The best shape of cluster for the Hubbard model with exchange on the kagome strip at n = 1

Spin-½ electrons move on an infinite one-dimensional lattice with sites A, B, C, D and E in each cell. Each cell's bonds, with the far end's cell offset in brackets, are of three types:
  α (spokes): A–B, A–C, A–D, A–E
  β (edges): B–D, C–E
  γ (edges): D–B(1), E–C(1)
Coordination numbers are 4 for A, and 3 for B, C, D and E.

  H = Σ_bonds [−t T_ij + J S_i·S_j] + Σ_sites U d_i,

with T_ij = Σ_σ (c†_iσ c_jσ + h.c.), n_i = n_i↑ + n_i↓, d_i = n_i↑ n_i↓ and S_i the spin at i. Here t = 1, J = 1 and U = 2. There is n = 1 electron per site, and e is the ground-state energy per site.

Which of these clusters of seven sites gives the highest lower bound on e? Sites are named by position, so B1 is site B of cell 1.
  (a) A0 D0 B1 D1 B2 D2 B3
  (b) A0 D0 E0 B1 D1 B2 D2
  (c) A0 B0 D0 E0 A1 C1 D1
  (d) A0 B0 D0 E0 B1 C1 D1
  (e) A0 B0 D0 E0 B1 C1 E1
  (f) A0 B0 D0 E0 A1 C1 E1
  (g) A0 B0 C0 D0 E0 A1 B1
  (h) A0 B0 D0 E0 A1 B1 C1
  (i) A0 B0 C0 D0 E0 B1 C1

Bounds are rounded outwards (lower ones down, upper ones up). Gaps come from the printed numbers.

Averaging a ground state over the lattice's symmetries keeps its energy and gives equivalent terms equal means. The equivalent sites are B ~ C ~ D ~ E. So if a cluster operator h has the same total coefficient, for each type of term, as one cell of H − μ Σ n_i, then 5e − 5μ = ⟨h⟩, which is at least the lowest level λ of h over all sectors of particle number and Sᶻ. Each bound has its own best μ, and a cluster's means refer to a mixture of the lowest states of h with the right density. A cell has four α bonds, two β bonds and two γ bonds, so with the sites numbered as listed, equal weights are:
cluster | bonds | shape | weight of a bond (α, β, γ) | of a site (A, B)
(a) | α 12, β 34 56, γ 23 45 67 | path | 4, 1, 2/3 | 1, 2/3
(b) | α 12 13, β 45 67, γ 24 56 | path | 2, 1, 1 | 1, 2/3
(c) | α 12 13 14 56 57, β 23, γ 46 | triangle, four dangling sites | 4/5, 2, 2 | 1/2, 4/5
(d) | α 12 13 14, β 23 57, γ 35 46 | triangle, four dangling sites | 4/3, 1, 1 | 1, 2/3
(e) | α 12 13 14, β 23 67, γ 35 46 | triangle, four dangling sites | 4/3, 1, 1 | 1, 2/3
(f) | α 12 13 14 56 57, β 23 67, γ 46 | two triangles | 4/5, 1, 2 | 1/2, 4/5
(g) | α 12 13 14 15 67, β 24 35, γ 47 | two triangles, two dangling sites | 4/5, 1, 2 | 1/2, 4/5
(h) | α 12 13 14 56 57, β 23, γ 36 47 | triangle, 6-ring | 4/5, 2, 1 | 1/2, 4/5
(i) | α 12 13 14 15, β 24 35, γ 46 57 | two triangles, two dangling sites | 1, 1, 1 | 1, 2/3

Upper bounds come from trial states. Uncorrelated sites, filled at random so as to minimize just the on-site terms, have energy 0. A Hartree–Fock state with no appreciable local spins and about equal densities on equivalent sites gives e ≤ −1.1792. Matrix-product states of bond dimension 16, 40 and 100 give e ≤ −1.2170, −1.2788 and −1.2937. A gap is the distance from a lower bound to −1.2937, relative to the energy 1.2937 gained over the uncorrelated sites.

Each bound is at its best μ. N lists the particle numbers in one optimal mixture, with uncertified probabilities.
cluster | equal weights | optimized weights | gap | N | seconds
(a) | −2.6946 | −2.6046 | 101% | 6 (0.157), 7 (0.687), 8 (0.156) | 2
(b) | −2.1311 | −2.0849 | 61% | 6 (0.02), 7 (0.96), 8 (0.02) | 1
(c) | −2.1457 | −1.8355 | 42% | 6 (0.185), 7 (0.601), 8 (0.214) | 2
(d) | −1.7484 | −1.5501 | 20% | 6 (0.04), 7 (0.84), 8 (0.12) | 2
(e) | −1.7851 | −1.5578 | 20% | 6 (0.06), 7 (0.80), 8 (0.14) | 2
(f) | −1.7444 | −1.5462 | 20% | 6 (0.16), 7 (0.80), 8 (0.04) | 2
(g) | −1.7539 | −1.5183 | 17% | 6 (0.14), 7 (0.82), 8 (0.04) | 2
(h) | −1.8159 | −1.5369 | 19% | 6 (0.16), 7 (0.81), 8 (0.03) | 2
(i) | −1.6044 | −1.4999 | 16% | 7 (0.92), 8 (0.08) | 1

Cluster (i) is best either way. Here a cluster with more bonds always gives the better optimized bound. Reweighting helps (c) most, by 0.3102.

The weights of (a), at μ = 1, round to
  h = −4 T_12 − 1.61 T_34 − 0.39 T_56 − 1.42 T_23 − 0.49 T_45 − 0.09 T_67 + 4 S_1·S_2 + 1.57 S_3·S_4 + 0.43 S_5·S_6 + 1.4 S_2·S_3 + 0.5 S_4·S_5 + 0.1 S_6·S_7 + 2 d_1 + 4.63 d_2 + 1.76 d_3 + 1.04 d_4 + 0.43 d_5 + 0.15 d_6 − 0.01 d_7 − n_1 − 2.31 n_2 − 0.88 n_3 − 0.52 n_4 − 0.22 n_5 − 0.07 n_6.
With 0, 1, 2, … electrons the lowest levels are about 0.00, −5.97, −12.20, −14.48, −16.89, −17.43, −18.019, −18.022, −18.029, −17.44, −16.90, −14.49, −12.21, −5.97, 0.00. The proved minimum gives e ≥ [−18.0292 + 1 × 5]/5 ≥ −2.6059. A separate certificate, not shown, has less rounded coefficients, and its own minimum over all particle numbers gives −2.6046.

The weights of (g), at μ = 1.31, round to
  h = −0.86 T_12 − 0.84(T_13 + T_15)/2 − 2.13 T_14 − 0.17 T_67 − 1.9 T_24 − 0.1 T_35 − 2 T_47 + 0.86 S_1·S_2 + 0.98(S_1·S_3 + S_1·S_5)/2 + 2.21 S_1·S_4 − 0.05 S_6·S_7 + 1.7 S_2·S_4 + 0.3 S_3·S_5 + 2 S_4·S_7 + 1.94 d_1 + 0.06 d_6 + 1.25 d_2 + 0.41(d_3 + d_5)/2 + 5.06 d_4 + 1.28 d_7 − 1.24 n_1 − 0.07 n_6 − 1.26 n_2 − 0.54(n_3 + n_5)/2 − 3.31 n_4 − 0.13 n_7.
The levels are about 0.00, −6.06, −11.71, −12.56, −13.38, −13.94, −14.136, −14.144, −14.153, −14.136, −14.03, −13.17, −11.91, −7.67, −3.10. The proved minimum gives e ≥ [−14.1529 + 1.31 × 5]/5 ≥ −1.5206. A separate certificate with less rounded coefficients gives −1.5183.

For (i), at μ = 1.28, h is the sum over rows of the coefficient times the average of the operators.
operators | equal share | mean at equal shares (uncertified) | optimized coefficient, rounded
T_ij on α bonds, total −4:
  T_12, T_13 | 1/2 | 1.13 | −1.17
  T_14, T_15 | 1/2 | 0.54 | −2.83
d_i on B, C, D and E, total 8:
  d_2, d_3 | 1/3 | 0.12 | 1.24
  d_4, d_5 | 1/3 | 0.16 | 5.66
  d_6, d_7 | 1/3 | 0.21 | 1.1
S_i·S_j on α bonds, total 4:
  S_1·S_2, S_1·S_3 | 1/2 | −0.23 | 1.07
  S_1·S_4, S_1·S_5 | 1/2 | −0.03 | 2.93
n_i on B, C, D and E, total −5.12:
  n_2, n_3 | 1/3 | 0.94 | −1.42
  n_4, n_5 | 1/3 | 0.97 | −3.7
  n_6, n_7 | 1/3 | 1.13 | 0
The terms that leave no choice add −2(T_24 + T_35)/2 − 2(T_46 + T_57)/2 + 2 d_1 + 2(S_2·S_4 + S_3·S_5)/2 + 2(S_4·S_6 + S_5·S_7)/2 − 1.28 n_1.
The levels are about 0.00, −4.21, −8.49, −11.00, −13.18, −13.49, −13.78, −13.900, −13.898, −13.42, −12.69, −10.94, −9.04, −5.89, −2.80. The proved minimum gives e ≥ [−13.8996 + 1.28 × 5]/5 ≥ −1.5000. A separate certificate with less rounded coefficients gives −1.4999. Equal weights let ⟨T_12⟩ exceed ⟨T_14⟩ by 0.59, and the optimum brings both to about 0.91.

The gap 0.2062 of (i) splits among the terms of H by the difference of their uncertified means:
term | coefficient per site | mean in the bound | in the best trial state | part of the gap
T_ij on α bonds | −0.8 | 0.9089 | 0.7896 | 0.0954
T_ij on β bonds | −0.4 | 0.7798 | 0.5283 | 0.1006
T_ij on γ bonds | −0.4 | 1.3405 | 1.2423 | 0.0393
d_i on A | 0.4 | 0.1124 | 0.1307 | 0.0073
d_i on B, C, D and E | 1.6 | 0.1880 | 0.1597 | −0.0453
S_i·S_j on α bonds | 0.8 | −0.1409 | −0.1344 | 0.0052
S_i·S_j on β bonds | 0.4 | −0.0895 | −0.0586 | 0.0124
S_i·S_j on γ bonds | 0.4 | −0.3047 | −0.3265 | −0.0087

Two shapes can share H, each adding its own λ. Pairing (i) with (a), (b), (c), (d), (e), (f), (g) or (h) gains nothing at this precision.

Result: −1.4999 ≤ e ≤ −1.2937, a gap of 16%. The lower bound comes from the separate certificate for cluster (i). The best mean-field energy found, −1.1792, is too high by 0.1145 to 0.3207.

With U and J set to zero, the optimized bounds become (a) −2.4997, (b) −2.1378, (c) −1.9030, (d) −1.7453, (e) −1.7508, (f) −1.7400, (g) −1.7195, (h) −1.7401 and (i) −1.7077, so the lead is unchanged.